Levels of a Cornell potential with a softened coupling for strangeonium, bounded by its classical partition function

In the continuum in three dimensions, H = −2∇² + V(r), in GeV and GeV⁻¹, for two quarks of mass 0.5, with V(r) = −0.6(1 − e^(−r))/r + 0.16r. Bound the lowest level E for ℓ = 0, 1, 2, 4, 5, 6 and 10, from integrals of the Boltzmann factor e^(−tV). Errors, in brackets, are relative to the kinetic energy.

Bounds are rounded outwards (lower ones down, upper ones up). Errors come from the printed numbers, unless stated otherwise.

Dividing out r^ℓ makes each of these levels a ground state in D = 3 + 2ℓ dimensions. There the classical partition function is Z = cJ/(2t)^(D/2), with J = ∫r^(D−1) e^(−tV) dr and c = 2^(1−D)/Γ(D/2). Golden–Thompson gives e^(−tE) ≤ Z for every t (Symanzik's bound). One can instead bound the kinetic energy by the density's entropy (log-Sobolev), and then use Gibbs' variational principle. That raises the bound to E ≥ (D ln(e/2) − ln Z)/t, which is exact for an oscillator. For comparison, Hardy's inequality gives E ≥ min[V + 0.5(D − 2)²/r²]. From above, ψ = e^(−tV/2) has the energy ⟨V⟩ + 0.5t²⟨V′²⟩, where V′ = 0.16 + 0.6(1 − e^(−r))/r² − 0.6e^(−r)/r. Integrals are enclosed in interval arithmetic, and errors are measured from the middle of a validated node count's interval.

For ℓ = 0, D = 3, c = 1/(2√π) and 0.6764 < E < 0.6765, with a kinetic energy near 0.341.
- Hardy's inequality gives the minimum of V + 0.5/r², at r ≈ 1.5, so E ≥ 0.151 (154%).
- Symanzik, at t = 5.2: J ≈ 11.15 and ln Z ≈ −2.367, so E ≥ 0.455 (65%).
- Log-Sobolev, at t = 4.5: J ≈ 13.135, so tE is at least about 0.9206 + 1.9861, and E ≥ 0.645 (9.2%). Numerically, Gibbs' step causes 84% of the unrounded error.
- The trial state, at t = 3.8: ⟨V⟩ ≈ 0.4652 and ⟨V′²⟩ ≈ 0.0508393, so E ≤ 0.833 (46%).

The log-Sobolev bound in the other sectors:
ℓ | c | t | J | ln Z | lower
1 | 1/(12√π) | 5.5 | 96.282 | −4.4847 | 1.094 (5.1%)
2 | 1/(120√π) | 6.3 | 1319.8 | −7.0426 | 1.458 (3.3%)
4 | 1/(30240√π) | 7.4 | 971960 | −11.9227 | 2.067 (1.8%)
5 | 1/(665280√π) | 7.9 | 3.7968×10⁷ | −14.4681 | 2.336 (1.5%)
6 | 1/(17297280√π) | 8.3 | 2.0018×10⁹ | −16.8916 | 2.589 (1.3%)
10 | 1/(28158588057600√π) | 9.6 | 8.71237×10¹⁶ | −26.51660 | 3.4973 (0.73%)

The other two lower bounds, the trial state's upper bound, and the true level with its uncertified kinetic energy:
ℓ | Hardy | Symanzik | trial state | E between | ⟨T⟩
1 | 0.760 (78%) | 0.837 (61%) | 1.225 (24%) | 1.1171 and 1.1172 | 0.457
2 | 1.179 (53%) | 1.145 (59%) | 1.555 (14%) | 1.4766 and 1.4767 | 0.559
4 | 1.836 (33%) | 1.653 (58%) | 2.132 (7.0%) | 2.0802 and 2.0803 | 0.741
5 | 2.120 (28%) | 1.876 (57%) | 2.393 (5.4%) | 2.3480 and 2.3481 | 0.825
6 | 2.384 (24%) | 2.086 (57%) | 2.641 (4.5%) | 2.6004 and 2.6005 | 0.905
10 | 3.32 (16%) | 2.83 (56%) | 3.538 (2.7%) | 3.50603 and 3.50604 | 1.20

Hardy beats Symanzik for ℓ = 2, 4, 5, 6 and 10, but never beats log-Sobolev here.